Weighted cluster bounds for the Hubbard model on a chain with four-rings, hexagons and five sites per cell at n = 1

Spin-½ electrons move on an infinite one-dimensional lattice with sites A, B, C, D and E in each cell. Each cell's bonds, with the far end's cell offset in brackets, are of four types:
  α: A–B
  β: A–C, B–D
  γ: C–E, E–D(1)
  δ: A–A(1), B–B(1)
Coordination numbers are 4 for A and B, and 2 for C, D and E.

  H = −Σ_bonds t T_ij + Σ_sites (U/2) q_i²,

with T_ij = Σ_σ (c†_iσ c_jσ + h.c.) and q_i = n_i − 1. Here t = 1 and U = 16. There is n = 1 electron per site, and e is the ground-state energy per site. How well do clusters of 2 to 7 sites, and stars, bound e from below?

Bounds are rounded outwards (lower ones down, upper ones up), and levels are rounded down unless marked “about”. Unless stated otherwise, gaps and percentages come from the printed numbers.

Single bonds. Sharing each site's terms equally among its bonds writes H as a sum of two-site operators h.
  α, 1 per cell (1 = A, 2 = B): h = −T_12 + 2(q_1² + q_2²). With N = 0 to 4 electrons the lowest levels are 4, 1, 2 − 2√2 ≥ −0.8285, 1 and 4.
  β, 2 per cell (1 = A, 2 = C): h = −T_12 + 2 q_1² + 4 q_2². The levels are 6, 3 − √2 ≥ 1.5857, 3 − √13 ≥ −0.6056, 3 − √2 ≥ 1.5857 and 6.
  γ, 2 per cell (1 = C, 2 = E): h = −T_12 + 4(q_1² + q_2²). The levels are 8, 3, 4 − 2√5 ≥ −0.4722, 3 and 8.
  δ, 2 per cell (1 = A, 2 = A): the same h as α.
The minima add, so e ≥ [−0.8285 + 2 × (−0.6056) + 2 × (−0.4722) + 2 × (−0.8285)]/5 ≥ −0.9283.

Stars. Give each site its own terms and half of each of its bonds. Its neighbours then enter through a single orbital 2, with hopping ½√(Σt²).
  A and B: Σt² = 4 × 1², so h = −T_12 + 8 q_1², with lowest levels 8, 4 − √17 ≥ −0.1232, 4 − 2√5 ≥ −0.4722, 4 − √17 ≥ −0.1232 and 8 for N = 0 to 4.
  C and D: Σt² = 2 × 1², so h = −√0.5 T_12 + 8 q_1², with lowest levels 8, 4 − 0.5√66 ≥ −0.0621, 4 − 3√2 ≥ −0.2427, 4 − 0.5√66 ≥ −0.0621 and 8 for N = 0 to 4.
  E: Σt² = 2 × 1², so h = −√0.5 T_12 + 8 q_1², with lowest levels 8, 4 − 0.5√66 ≥ −0.0621, 4 − 3√2 ≥ −0.2427, 4 − 0.5√66 ≥ −0.0621 and 8 for N = 0 to 4.
So e ≥ [2 × (−0.4722) + 2 × (−0.2427) − 0.2427]/5 = −0.3345.

Upper bounds come from trial states. Uncorrelated sites, filled at random so as to minimize just the on-site terms, have energy 0. A Hartree–Fock state in a doubled cell (local spins up to 0.49, hardly any net spin) gives e ≤ −0.1731. Matrix-product states of bond dimension 16, 40 and 100 give e ≤ −0.2059, −0.2114 and −0.2145. A gap is the distance from a lower bound to −0.2145, relative to the energy 0.2145 gained over the uncorrelated sites.

Anderson's clusters. Averaging a ground state over the lattice's symmetries keeps its energy and gives equivalent terms equal means. The equivalent sites are A ~ B and C ~ D. So if a cluster operator h has the same total coefficient, for each type of term, as one cell of H, then 5e = ⟨h⟩, which is at least the lowest level λ of h over all sectors of particle number and Sᶻ. Particle–hole symmetry makes a chemical potential unnecessary. A cluster's means refer to the lowest state of h, or to a mixture if there are several. Several clusters (I, II, …) may share h, and then their λ add. In equal sharing, each of them counts once for every symmetric copy that it has per cell. The table gives the lower bound on e when each total is shared equally, and when the shares are optimized. Sites are named by position, so B1 is site B of cell 1.
row | sites | shape | bonds | largest sector | equal weights | optimized | gap | seconds
(a) | A0 B0 C0; C0 E0 D1; A0 B0 B1 | path; path; path | 1α 1β; 2γ; 1α 1δ | 9 | −0.7544 | −0.5557 | 159% | 0.1
(b) | A0 C0 E0; A0 B0 B1 | path; path | 1β 1γ; 1α 1δ | 9 | −0.5765 | −0.4625 | 116% | <0.1
(c) | A0 B0 C0 E0; A0 B0 A1 B1 | path; 4-ring | 1α 1β 1γ; 2α 2δ | 36 | −0.5672 | −0.4484 | 109% | <0.1
(d) | A0 B0 C0 E0; A0 C0 E0 A1 | path; path | 1α 1β 1γ; 1β 1γ 1δ | 36 | −0.5969 | −0.5620 | 162% | 0.1
(e) | A0 B0 C0 E0 B1 | path | 1α 1β 1γ 1δ | 100 | −0.4959 | −0.4588 | 114% | <0.1
(f) | A0 B0 C0 E0 A1 | tree | 1α 1β 1γ 1δ | 100 | −0.4676 | −0.3807 | 77% | <0.1
(g) | A0 B0 C0 E0 B1 D1 | 6-ring | 1α 2β 2γ 1δ | 400 | −0.4337 | −0.3675 | 71% | 0.6
(h) | A0 B0 C0 E0 A1 B1 D1 | 4-ring, two 6-rings | 2α 2β 2γ 2δ | 1225 | −0.3253 | −0.3134 | 46% | 0.5
(i) | A0 A1 B1 C1 E1 A2 D2 | tree | 1α 1β 2γ 2δ | 1225 | −0.4099 | −0.2471 | 15% | 0.9
With equal weights (d) loses to some smaller cluster. At equal size, optimized (i) beats (h) despite having fewer bonds.

Number the sites as listed, from 1. Row (a) has bonds α 12, β 13 in I, γ 12 23 in II and α 12, δ 23 in III. Its optimized weights round to
  h on I = −0.21 T_12 − 2 T_13 + 1.27 q_1² + 14.11 q_3².
  h on II = −2(T_12 + T_23)/2 + 1.89(q_1² + q_3²)/2 + 8 q_2².
  h on III = −0.79 T_12 − 2 T_23 − 0.01 q_1² + 11.52 q_2² + 3.22 q_3².
With 0, 1, 2, … electrons the lowest levels are about 15.38, 0.97, −1.000, −1.002, −1.000, 0.97, 15.38 on I; 9.89, 1.62, 0.08, −0.678, 0.08, 1.62, 9.89 on II; 14.73, 2.70, −1.098, −1.098, −1.098, 2.70, 14.73 on III. The proved minima give e ≥ [−1.0020 − 0.6784 − 1.0979]/5 ≥ −0.5557.

Row (f) has bonds α 12, β 13, γ 34, δ 15. Its optimized weights round to
  h = −T_12 − 2 T_13 − 2 T_34 − 2 T_15 + 13.7 q_1² − 0.02 q_2² + 2.32 q_5² + 16 q_3² + 8 q_4².
The levels are about 40.00, 22.45, 8.85, 0.99, −1.902, −1.903, −1.902, 0.99, 8.85, 22.45, 40.00. The proved minimum gives e ≥ −1.9033/5 ≥ −0.3807.

Row (g) has bonds α 12, β 13 56, γ 34 46, δ 25. Its optimized weights round to
  h = −T_12 + 0.01 T_13 − 2.01 T_56 − 0.47 T_34 − 1.53 T_46 − 2 T_25 − 0.11 q_1² + 10.14 q_2² + 5.97 q_5² − 0.01 q_3² + 16.01 q_6² + 8 q_4².
The levels are about 40.00, 23.32, 12.25, 4.12, −1.846, −1.844, −1.849, −1.844, −1.846, 4.12, 12.25, 23.32, 40.00. The proved minimum gives e ≥ −1.8491/5 ≥ −0.3699. A separate certificate, not shown, has less rounded coefficients, and its own minimum over all particle numbers gives −0.3675.

Row (i) has bonds α 23, β 24, γ 45 57, δ 12 26. In its certificate, h is the sum over rows of the coefficient times the average of the operators.
operators | equal share | mean at equal shares (uncertified) | optimized coefficient, rounded
T_ij on γ bonds, total −2:
  T_45 | 1/2 | 0.21 | −1.43
  T_57 | 1/2 | 0.46 | −0.57
q_i² on A and B, total 16:
  q_1², q_6² | 1/2 | 0.03 | 0.93
  q_2² | 1/4 | 0.13 | 14.6
  q_3² | 1/4 | 0.03 | 0.47
q_i² on C and D, total 16:
  q_4² | 1/2 | 0.08 | 16.04
  q_7² | 1/2 | 0.01 | −0.04
The terms that leave no choice add −T_23 − 2 T_24 − 2(T_12 + T_26)/2 + 8 q_5².
The levels are about 40.00, 22.35, 8.37, 0.46, −0.45, −0.85, −1.237, −1.235, −1.237, −0.85, −0.45, 0.46, 8.37, 22.35, 40.00. The proved minimum gives e ≥ −1.2369/5 ≥ −0.2474. A separate certificate with less rounded coefficients gives −0.2471. Equal weights let ⟨T_57⟩ exceed ⟨T_45⟩ by 0.25, and the optimum brings both to about 0.36.

Reweighting (i) gains 0.1628, or 83% of its gap at equal weights. By the unrounded bounds of separate runs, reweighting only q_i² gives 87% of that gain and only T_ij gives 3%.

The gap 0.0326 of (i) splits among the terms of H by the difference of their uncertified means:
term | coefficient per site | mean in the bound | in the best trial state | part of the gap
T_ij on α bonds | −0.2 | 0.3907 | 0.2703 | 0.024
T_ij on β bonds | −0.4 | 0.3106 | 0.3110 | −0.0002
T_ij on γ bonds | −0.4 | 0.3594 | 0.3495 | 0.004
T_ij on δ bonds | −0.4 | 0.3907 | 0.2584 | 0.053
q_i² on A and B | 3.2 | 0.0470 | 0.0335 | −0.043
q_i² on C and D | 3.2 | 0.0212 | 0.0205 | −0.002
q_i² on E | 1.6 | 0.0233 | 0.0215 | −0.003

Result: −0.2471 ≤ e ≤ −0.2145, a gap of 15%. The lower bound comes from the separate certificate for row (i). The best mean-field energy found, −0.1731, is too high by 0.0414 to 0.0740.